Inner projections for two electrons in a one-dimensional trap, with screened Coulomb repulsion

Two electrons in ℝ have H = ½(p₁² + p₂² + r₁² + r₂²) + V in oscillator units, with V = 20/(4r + r³) at distance r. E is the lowest level with odd relative parity (a triplet) and an unexcited centre of mass.

Bounds are rounded outwards (lower ones down, upper ones up). Gaps come from the printed numbers.

Write the state as f(r) times the free r exp(−r²/4). On f, H = 2 + K + V, and means ⟨…⟩ have the weight r² exp(−r²/2). Here Krᵏ = k rᵏ − k(k + 1) rᵏ⁻², so Kr = −2/r + r and Kr² = −6 + 2r². Its levels are 0, 2, 4, … ⟨Krᵏ⟩ = 0 and ⟨r⟩ = μ = 2√(2/π) ≈ 1.595769 give ⟨r⁻¹⟩ = (1/2)μ, ⟨r²⟩ = 3, ⟨r³⟩ = 4μ, ⟨r⁴⟩ = 15, ⟨r⁵⟩ = 24μ, ⟨r⁶⟩ = 105 and ⟨r⁷⟩ = 192μ.

Schwarz's inequality gives V ≥ |g⟩⟨g|/⟨g²/V⟩ for any g. Choosing g = (K − ε)f makes this weaker repulsion solvable: it lifts as many of K's levels above ε as the quadratic form G = ⟨fg⟩ + ⟨g²/V⟩ has negative directions. Try f = 1 + (5/2)r, with Kf = −5/r + (5/2)r and 1/V = (4r + r³)/20:
⟨f²⟩ = ⟨1 + 5r + (25/4)r²⟩ = 1 + 5μ + 75/4 = 79/4 + 5μ
⟨f Kf⟩ = ⟨−5/r − 25/2 + (5/2)r + (25/4)r²⟩ = −(5/2)μ − 25/2 + (5/2)μ + 75/4 = 25/4
⟨(4r + r³)f²⟩ = ⟨4r + 20r² + 26r³ + 5r⁴ + (25/4)r⁵⟩ = 4μ + 60 + 104μ + 75 + 150μ = 135 + 258μ
⟨(4r + r³)f Kf⟩ = ⟨−20 − 50r + 5r² + (25/2)r³ + (5/2)r⁴ + (25/4)r⁵⟩ = 65/2 + 150μ
⟨(4r + r³)(Kf)²⟩ = ⟨100/r − 75r + (25/4)r⁵⟩ = 50μ − 75μ + 150μ = 125μ.
So G ≈ 16.224 − 54.915ε + 27.335ε², negative from 0.360 to 1.649. Hence E − 2 ≥ 1.649.

At ε = 1.714, one level must be lifted:
f = 1 + 1.6r + 2.5r²
g = −3.2/r − 16.714 − 1.1424r + 0.715r²
⟨fg⟩ ≈ ⟨−3.2/r − 21.834 − 35.8848r − 42.8978r² − 1.712r³ + 1.7875r⁴⟩ ≈ −194.460
⟨g²/V⟩ ≈ ⟨2.048/r + 21.3939 + 57.8458r + 12.0709r² + 9.81427r³ + 1.35388r⁴ − 1.02755r⁵ − 0.0816816r⁶ + 0.0255613r⁷⟩ ≈ 194.404.
G ≈ −0.056 < 0, so E − 2 ≥ 1.714. Bazley's projection on 1, 2, 4, 8 and 16 of K's eigenfunctions gives 1.566, 1.7107, 1.7135, 1.71388 and 1.71423.

Building f from the first n of 1, r, r², …, with Rayleigh–Ritz in the same, encloses E − 2. Gaps are relative to V's shift of this level, about 1.71.
n | lower | upper | gap | time
2 | 1.64 | 1.79 | 8.8% | 9 ms
3 | 1.71432 | 1.71472 | 0.023% | 9 ms
4 | 1.71450 | 1.71472 | 0.013% | 10 ms
6 | 1.7146621 | 1.7146693 | 0.00042% | 20 ms
8 | 1.71466870 | 1.71466887 | 9.9×10⁻⁶% | 30 ms
12 | 1.71466884809 | 1.71466884829 | 1.2×10⁻⁸% | 60 ms
So 3.71466884809 ≤ E ≤ 3.71466884829.